Two-dimensional H₂⁺ at a bond length of 0.4: a short moment bootstrap, with its complete proof

An electron moves in the xz plane around two fixed nuclei on the z axis: A, of charge 1, at z = −0.2, and B, of charge 1, at z = 0.2. Its distances are a from A and b from B. E is the ground-state energy. In atomic units, without the constant Coulomb energy between A and B,
  H = −∇²/2 + V, with V = −1/a − 1/b.
A large variational calculation gives E ≈ −5.25365 (computed), and the continuum starts at 0. The task is to bound E from below without a basis set, by a proof that can be checked by hand.

The configurations are |a − b| ≤ 0.4 ≤ a + b. Let c = (a² + b² − 0.16)/(2ab), the cosine of the angle between the directions to A and B. The lowest state is unique and has no nodes, so it is a function of a and b that is symmetric in a and b. With Δ = ∇²,
  |∇a|² = 1, |∇b|² = 1, ∇a·∇b = c, Δa = 1/a, Δb = 1/b.

Let ψ be the lowest state, ⟨X⟩ the mean of X with weight |ψ|², and g = ∇ ln ψ. For any function f, ⟨f(H − E)⟩ = 0, which after integrating by parts reads
  ⟨f|g|²/2 + f(V − E) − Δf/4⟩ = 0.
For any vector field Y, integrating by parts gives
  ⟨Y·g + div Y/2⟩ = 0,
where div(h∇v) = ∇h·∇v + hΔv. Here Y and ∇f must stay bounded near the charges, have no jumps, and grow at most like a power, so that no boundary term is left. The bootstrap keeps a few of these identities, forgets that they come from a wave function, and allows any probability distribution of the configuration and of g that satisfies them. The bound is the lowest energy of any allowed distribution. An identity that this distribution already satisfies can't improve it alone. One that it violates may not either, if other distributions tie with it. To prove a bound, add the identities with multipliers, so that f and Y become sums. Completing the square in g gives
  ⟨f(V − E) − Δf/4 + div Y/2 − |Y|²/(2f)⟩ ≤ 0, provided that f ≥ 0.
So if the function in these brackets is nowhere negative with E₀ in place of E, then (E − E₀)⟨f⟩ ≥ 0, and E ≥ E₀. “Proved” means that this was verified rigorously for all configurations by Bernstein subdivision. Proved bounds are rounded outwards. Limits are for ε → 0⁺, and a vanishing probability can still add to a mean that is large there. The distributions are rounded, so they meet even the kept identities only to within about 3% of their terms.

Each round scans a list of 10 simple identities for single additions, taking each f with its matching Y. It also looks for groups, by adding all the identities up to some degree and, if they gain, dropping the least useful in turn. It sets aside additions that gain too little, are numerically doubtful, or would make more than 6 identities in all. Of the rest it keeps the one with the largest estimate of ln(old gap/new gap)/(n + 1), even if another has a better bound. Here n is the number of identities added, and the gap is to the computed E. Any other additions shown are picked afterwards, and only if their bounds are worse and don't nearly tie. The tests on the distributions also come afterwards, and play no part in the choice.

Start with (1) and (2):
  (1) f = 1: ⟨|g|²⟩/2 − ⟨1/a⟩ − ⟨1/b⟩ − E = 0.
  (2) Y = ∇a + ∇b: ⟨∇a·g⟩ + ⟨∇b·g⟩ + ⟨1/a⟩/2 + ⟨1/b⟩/2 = 0.
With f = 1 and Y = 2∇a + 2∇b, E ≥ −8 is proved.
The allowed distribution with the lowest energy is about this one (computed), which no wave function has:
  probability 1 at a = 0.9, b = 0.5 (on the axis, on the side of B), with g = −2∇a − 2∇b
  probability 13ε at a = 0.4 + ε, b = ε (at B), with g = −2∇a − 2∇b

Round 1. Some of the candidate identities, tested on this distribution with E = −8:
  (3) f = a + b: ⟨(a + b)|g|²⟩/2 − ⟨1/a⟩/4 − ⟨1/b⟩/4 − 2 − ⟨a/b⟩ − ⟨b/a⟩ − E⟨a + b⟩ = 0.
    Here the left side is 11.2 − 0.3 − 3.8 − 2.0 − 7.0 − 0.6 + 11.2 ≈ 8.7.
  (4) Y = a∇b + b∇a: ⟨b∇a·g⟩ + ⟨a∇b·g⟩ + ⟨a/b⟩/2 + ⟨b/a⟩/2 + ⟨c⟩ = 0.
    Here the left side is −2.00 − 3.60 + 3.50 + 0.28 + 1.00 ≈ −0.82.
  (5) f = ab: ⟨ab|g|²⟩/2 − ⟨a/b⟩/4 − ⟨b/a⟩/4 − ⟨a⟩ − ⟨b⟩ − ⟨c⟩/2 − E⟨ab⟩ = 0.
    Here the left side is 3.60 − 1.75 − 0.14 − 0.90 − 0.50 − 0.50 + 3.60 ≈ 3.41.
  (6) Y = ab∇a + ab∇b: ⟨ab∇a·g⟩ + ⟨ab∇b·g⟩ + ⟨a⟩ + ⟨b⟩ + ⟨ac⟩/2 + ⟨bc⟩/2 = 0.
    Here the left side is −1.80 − 1.80 + 0.90 + 0.50 + 0.45 + 0.25 ≈ −1.50.
  (7) f = a² + b²: ⟨(a² + b²)|g|²⟩/2 − 2 − ⟨a²/b⟩ − ⟨a⟩ − ⟨b²/a⟩ − ⟨b⟩ − E⟨a² + b²⟩ = 0.
    Here the left side is 8.48 − 2.00 − 3.70 − 0.90 − 0.28 − 0.50 + 8.48 ≈ 9.58.
  (8) Y = a²∇b + b²∇a: ⟨b²∇a·g⟩ + ⟨a²∇b·g⟩ + ⟨a²/b⟩/2 + ⟨b²/a⟩/2 + ⟨ac⟩ + ⟨bc⟩ = 0.
    Here the left side is −1.00 − 3.24 + 1.85 + 0.14 + 0.90 + 0.50 ≈ −0.85.
  (9) Y = a²∇a + b²∇b: ⟨a²∇a·g⟩ + ⟨b²∇b·g⟩ + 3⟨a⟩/2 + 3⟨b⟩/2 = 0.
    Here the left side is −3.24 − 1.00 + 1.35 + 0.75 ≈ −2.14.
Adding identities to those kept so far would give (computed):
  (3) and (4): E ≥ −5.57
  (5) and (6): no gain (meaning under about 1% of what is left to gain)
  (7), (8) and (9): E ≥ −5.78
Keep (3) and (4). Leaving one of them out would give, for example (computed):
  (3) alone: no gain
With f = 1 + 1.35a + 1.35b and Y = (2.06 + 4.5b)∇a + (2.06 + 4.5a)∇b, E ≥ −5.58 is proved.
The allowed distribution with the lowest energy is about this one (computed), which no wave function has:
  probability 0.7 at a = 0.541, b = 0.141 (on the axis, on the side of B), with g = −1.4∇a − 2.34∇b
  probability 0.3 at a = 0.31, b = 0.09 (between A and B, on the side of B), with g = −1.6∇a − 2.24∇b
  probability 0.086ε at a = 1/ε + 0.4, b = 1/ε (far away, on the axis, on the side of B), with g = −1.67∇a − 1.67∇b

Round 2. Some of the candidate identities, tested on this distribution with E = −5.58:
  (10) Y = a∇a + b∇b: ⟨a∇a·g⟩ + ⟨b∇b·g⟩ + 2 = 0.
    Here the left side is −1.64 − 0.67 + 2.00 ≈ −0.31.
Adding identities to those kept so far would give (computed):
  (10): E ≥ −5.42
Keep (10). With f = 1 + 0.365a + 0.365b and Y = (1.67 − a + 2.2b)∇a + (1.67 + 2.2a − b)∇b, E ≥ −5.424 is proved.
The allowed distribution with the lowest energy is about this one (computed), which no wave function has:
  probability 1 at a = 0.438, b = 0.141 (on the side of B), with g = −1.27∇a − 2.06∇b
  probability 0.11ε at a = 1/ε + 0.4, b = 1/ε (far away, on the axis, on the side of B), with g = −1.64∇a − 1.64∇b

Round 3. Some of the candidate identities, tested on this distribution with E = −5.424:
  (7) as above.
    Here the left side tends to +∞.
  (5) as above.
    Here the left side tends to +∞.
  (6) as above.
    Here the left side tends to −∞.
Adding identities to those kept so far would give (computed):
  (7): E ≥ −5.312
  (5) and (6): E ≥ −5.322
Keep (7). The optimum is near f = 1 + 0.00732a + 0.00732b + 0.0746a² + 0.0746b² and Y = (1.45 − 1.09a + 1.51b)∇a + (1.45 + 1.51a − 1.09b)∇b. The best bound proved along the way, by Bernstein subdivision, is E ≥ −5.315, with f = 1 + 0.006a + 0.006b + 0.07a² + 0.07b² and Y = (1.453 − 1.1a + 1.5b)∇a + (1.453 + 1.5a − 1.1b)∇b.

No short proof is found for E₀ = −5.32 or −5.33, so settle for E₀ = −5.36. Try larger and larger scales for the multipliers, rounding them to whole numbers one at a time and optimizing the rest again. The shortest proof found has f = 15 + a² + b² and Y = (22 − 17a + 22b)∇a + (22 + 22a − 17b)∇b. Then
  Δf = 8
  div Y = 22/a + 22/b − 68 + 22a/b + 22b/a + 44c
  |Y|² = (22 − 17a + 22b)² + (22 + 22a − 17b)² + 2c(22 + 22a − 17b)(22 − 17a + 22b)
  U = f(V − E₀) − Δf/4 + div Y/2 = −4/a − 4/b + 44.4 + 11a/b + 11b/a − a²/b − a − b²/a − b + 22c + 5.36a² + 5.36b²
No term of f is negative, so it remains to show that 2fU ≥ |Y|². Multiply by D = 25ab, which is positive:
  2DU = −88 − 200a − 200b + 1100a² + 2220ab + 1100b² − 50a³ − 50a²b − 50ab² − 50b³ + 268a³b + 268ab³
  D|Y|² = −1936 − 440a − 440b + 13596a² + 21108ab + 13596b² + 2750a³ + 8250a²b + 8250ab² + 2750b³ − 9350a⁴ + 38650a³b − 56100a²b² + 38650ab³ − 9350b⁴
  N = D(2fU − |Y|²) = 616 − 2560a − 2560b + 2816a² + 12192ab + 2816b² − 3700a³ − 9200a²b − 9200ab² − 3700b³ + 10450a⁴ − 32410a³b + 58300a²b² − 32410ab³ + 10450b⁴ − 50a⁵ − 50a⁴b − 100a³b² − 100a²b³ − 50ab⁴ − 50b⁵ + 268a⁵b + 536a³b³ + 268ab⁵
Using the symmetry, put a = 1/5 + v/5 + w/2 and b = 1/5 − v/5 + w/2, with 0 ≤ v ≤ 1 and w ≥ 0. Then
  N = 121.508608 − 313.69088w − 278.907392v² + 1447.232w² − 6.83392v²w − 1785.56w³ + 230.235392v⁴ + 85.7728v²w² + 913.95w⁴ − 0.66304v⁴w + 0.288v²w³ + 27.7w⁵ − 0.068608v⁶ − 0.4288v⁴w² + 2.68v²w⁴ + 16.75w⁶
Rounding each coefficient down gives N ≥ 0.001Q, where
  Q = 120000 − 320000w − 280000v² + 1400000w² − 6900v²w − 1800000w³ + 230000v⁴ + 85000v²w² + 910000w⁴ − 670v⁴w + 280v²w³ + 27000w⁵ − 69v⁶ − 430v⁴w² + 2600v²w⁴ + 16000w⁶
    Its terms come closest to cancelling near v² = 0.64, w = 0.17, so try simple squares, including some that are small there, and choose among them by linear programming:
    = 22900(1 − 7w + 6w²)² + 3600(5 − 8v²)² + 200v²(7 − 9w)² + (1 − v²)(1800 + 70v²w + 69v⁴) + (1 − v⁴)(469 + 600w + 430w²) + 4831 + 2670w² + 18230v²w + 123600w³ + 68800v²w² + 85600w⁴ + 280v²w³ + 27000w⁵ + 2600v²w⁴ + 16000w⁶
In the final forms, every term is a product of squares and of factors that are nonnegative in the allowed ranges, so N ≥ 0 everywhere, and E ≥ −5.36.